Freezing one spin at a time: a lower bound for a C₉H₉ cation with one pentagon in the Hubbard model

The neutral parent is C₉H₉, with the SMILES [CH2]C(C=C)=C1C=CC=C1. Its nine carbons, numbered in that order, have one π orbital each, and the nine bonds are 1–2–3–4, 5–6–7–8–9, 2–5 and 5–9. The Hamiltonian is H = −t Σ hᵢⱼ + U Σ nᵢ↑nᵢ↓, where hᵢⱼ = Σσ (c†ᵢσ cⱼσ + h.c.) hops along a bond. Here t = 1 and U = 4, so energies are in units of t.

We bound E₀, the lowest energy of this finite lattice model with eight π electrons, from below using only 9×9 matrices.

Bounds are rounded outwards (lower ones down, upper ones up), unless marked “about”. Gaps and percentages come from the printed numbers.

The Hückel levels are −2.230, −1.618, −0.815, −0.618, −0.392, 0.618, 1.333, 1.618 and 2.105, so eight free electrons close a shell below a gap of 0.226. Minimizing the one-body part and the interaction separately gives about −10.56. From above, the best determinant found, which breaks spin symmetry with |n↑ − n↓| up to 0.86, gives −4.901 and a Lanczos vector of spin 1 over 15,876 determinants gives E₀ ≤ −5.999, a correlation energy of 1.098.

Every multiplet has a state with four electrons of each spin. Write H = H↑ + H↓, where H↑ has the up spins' one-body terms and half of the interaction. The down electrons don't move in H↑ (a Falicov–Kimball model), so its minimum is found by freezing them on four atoms, raising those by 2, and filling the lowest four levels. H↓ has the same minimum. There are 126 patterns, in 76 symmetry classes, and all were bounded in interval arithmetic in <0.01 s. These are the lowest eight and the highest two. A bond is cut if just one of its ends holds a frozen electron.

frozen on | equivalent patterns | bonds cut | moving electrons there | energy ≥
{1, 2, 4, 6} | 2 | 5 | 0.54 | −3.4281
{1, 2, 4, 7} | 2 | 5 | 0.55 | −3.3961
{1, 4, 6, 8} | 2 | 6 | 0.53 | −3.3776
{1, 5, 6, 8} | 2 | 6 | 0.55 | −3.3754
{4, 6, 7, 9} | 2 | 5 | 0.48 | −3.3697
{1, 3, 4, 5} | 1 | 5 | 0.50 | −3.3636
{1, 3, 4, 7} | 2 | 4 | 0.51 | −3.3521
{1, 3, 6, 8} | 2 | 7 | 0.53 | −3.3505
{2, 5, 6, 7} | 2 | 4 | 0.68 | −2.7036
{2, 5, 6, 9} | 1 | 4 | 0.69 | −2.6650

With {1, 2, 4, 6} frozen, the filled levels are −1.864, −0.976, −0.543 and −0.045, and the next is 1.195. Before rounding, the filled levels add up to the table's first energy, so E₀ ≥ 2×(−3.4281) = −6.8562. That closes 81% of the distance from −10.56 to the upper bound and leaves 78% of the correlation energy.

Nothing yet makes the frozen and the moving electrons share one density, as the two spins do at Sᶻ = 0 in any multiplet. Adding Σ wᵢ(nᵢ↑ − nᵢ↓) to H↑ and subtracting it from H↓ leaves H unchanged, and keeps the halves mirror images. A moving electron now pays wᵢ and a frozen one −wᵢ. The table gives mean densities per spin and atom for the pattern above, each rounded on its own, and tuned values of w, with w₁ = 0.

equivalent atoms | frozen | moving | trial state | w
1 | 1 | 0.02 | 0.46 | 0
2 | 1 | 0.18 | 0.44 | 0.16
3 | 0 | 0.78 | 0.48 | 0.13
4 | 1 | 0.11 | 0.48 | 0.05
5 | 0 | 0.71 | 0.42 | 0.14
6, 9 | 1/2 | 0.43 | 0.42 | 0.08
7, 8 | 0 | 0.67 | 0.44 | 0.09

lowest patterns now | bonds cut | filled levels' sum ≥ | Σw over the pattern | energy ≥
{2, 6, 7, 9} | 7 | −2.8864 | 0.41 | −3.2964
{1, 2, 4, 6} | 5 | −3.0038 | 0.29 | −3.2938
{1, 5, 6, 8} | 6 | −2.9823 | 0.31 | −3.2923
{3, 6, 7, 9} | 6 | −2.9105 | 0.38 | −3.2905
{4, 5, 7, 8} | 6 | −2.9196 | 0.37 | −3.2896
{3, 5, 7, 8} | 7 | −2.8378 | 0.45 | −3.2878

So E₀ ≥ 2×(−3.2964) = −6.5928, and the gap shrinks by 31%, to 54% of the correlation energy. For other U and electron numbers N the same steps give:

U | N | a lowest pattern at w = 0 | bonds cut | E₀ ≥ | with tuned w | E₀ ≤ (determinant)
−4 | 8 | {2, 4, 6, 8} | 8 | −21.503 | −21.430 | −19.788
0.5 | 8 | {1, 2, 4, 5} | 4 | −9.876 | −9.729 | −9.628
2 | 8 | {1, 2, 4, 6} | 5 | −8.238 | −8.026 | −7.141
8 | 8 | {4, 6, 7, 9} | 5 | −5.469 | −5.184 | −3.238
16 | 8 | {1, 3, 4, 7} | 4 | −4.612 | −4.301 | −2.488
4 | 6 | {1, 6, 9} | 5 | −7.991 | −7.582 | −5.976
4 | 10 | {2, 4, 5, 6, 8} | 7 | −3.022 | −2.880 | −1.153